Elementary eigenfunctions of N⁶⁺ beside an antiproton at E = −2

An electron in ℝ³ has H = −½Δ − 7/r_A + 1/r_B in atomic units, with A and B fixed R apart. In ξ = (r_A+r_B)/R and η = (r_B−r_A)/R, some eigenfunctions are an exponential times a polynomial. At which distances does that happen for axial angular momentum 0 and energy −2? Which levels are these, and what bounds follow at other R?

Bounds are rounded outwards (lower ones down, upper ones up). Slacks come from the printed bounds.

Put p = R and ψ = f(ξ)g(η). Then 2r_Ar_B(H + 2) acts on fg as X + Y, where
X = −(ξ²−1)∂² − 2ξ∂ + p²(ξ²−1) − 6pξ and Y = −(1−η²)∂² + 2η∂ + p²(1−η²) − 8pη,
the last coefficients being R times the charges' sum 6 and difference 8. A solution needs Xf = αf and Yg = −αg. With s = ξ − 1, X acts as follows on the powers of s that multiply e^(−ps):
1 → −4p − 4ps,
s → −2 − 2s − 2ps²,
s² → −8s + (4p − 6)s².
So it keeps polynomials of degree 2. In w = −η − 1, −Y has the same form, and keeps those of degree 3:
1 → −6p − 6pw,
w → −2 + (−2p − 2)w − 4pw²,
w² → −8w + (2p − 6)w² − 2pw³,
w³ → −18w² + (6p − 12)w³.

The leading minors of α minus the first tridiagonal matrix are
α + 4p,
α² + 4pα + 2α,
α³ + 8α² − 16p²α + 12α − 64p².
The leading minors of α minus the second tridiagonal matrix are
α + 6p,
α² + 8pα + 2α + 12p²,
α³ + 6pα² + 8α² − 4p²α + 12pα + 12α − 24p³ − 120p²,
α⁴ + 20α³ − 40p²α² + 108α² − 528p²α + 144α + 144p⁴ − 1440p².
Eliminating α, the two determinants share a root, for p ≠ 0, exactly when 2025p⁶ − 9954p⁴ − 1988p² + 3528 = 0. That has 2 positive roots. The zeros of f on ξ > 1 and of g on |η| < 1 then say which level it is, by Sturm's theorem, and it is named after its united-atom limit.

p ≈ 0.7267, R₀ in [0.72672, 0.72673], α ≈ −2.97: f ≈ (ξ+0.63)(ξ−2.71)e^(−pξ) has one node and g ≈ (η+4.93)(η+1.97)(η−0.68)e^(pη) has one node, so this is 3pσ.
p ≈ 2.245, R₀ in [2.2453, 2.2454], α ≈ −11.53: f ≈ (ξ+0.89)(ξ+0.35)e^(−pξ) has no node and g ≈ (η+1.46)(η−0.45)(η−0.90)e^(pη) has 2 nodes, so this is 3dσ.

By the virial theorem the product RE falls along a level as R grows. So (−2)R₀/R is a lower bound at every R < R₀, and an upper bound at every R > R₀. Here it is beside enclosures from long Laguerre and Legendre series with proved tails, the slack being its distance from their nearer end:
level | R | bound | enclosure | slack/(−E)
3pσ | 0.7 | E ≥ −2.077 | [−1.992, −1.991] | 4.3%
3pσ | 0.75 | E ≤ −1.937 | [−2.008, −2.007] | 3.5%
3dσ | 2.1 | E ≥ −2.139 | [−1.955, −1.954] | 9.4%
3dσ | 2.4 | E ≤ −1.871 | [−2.048, −2.047] | 8.6%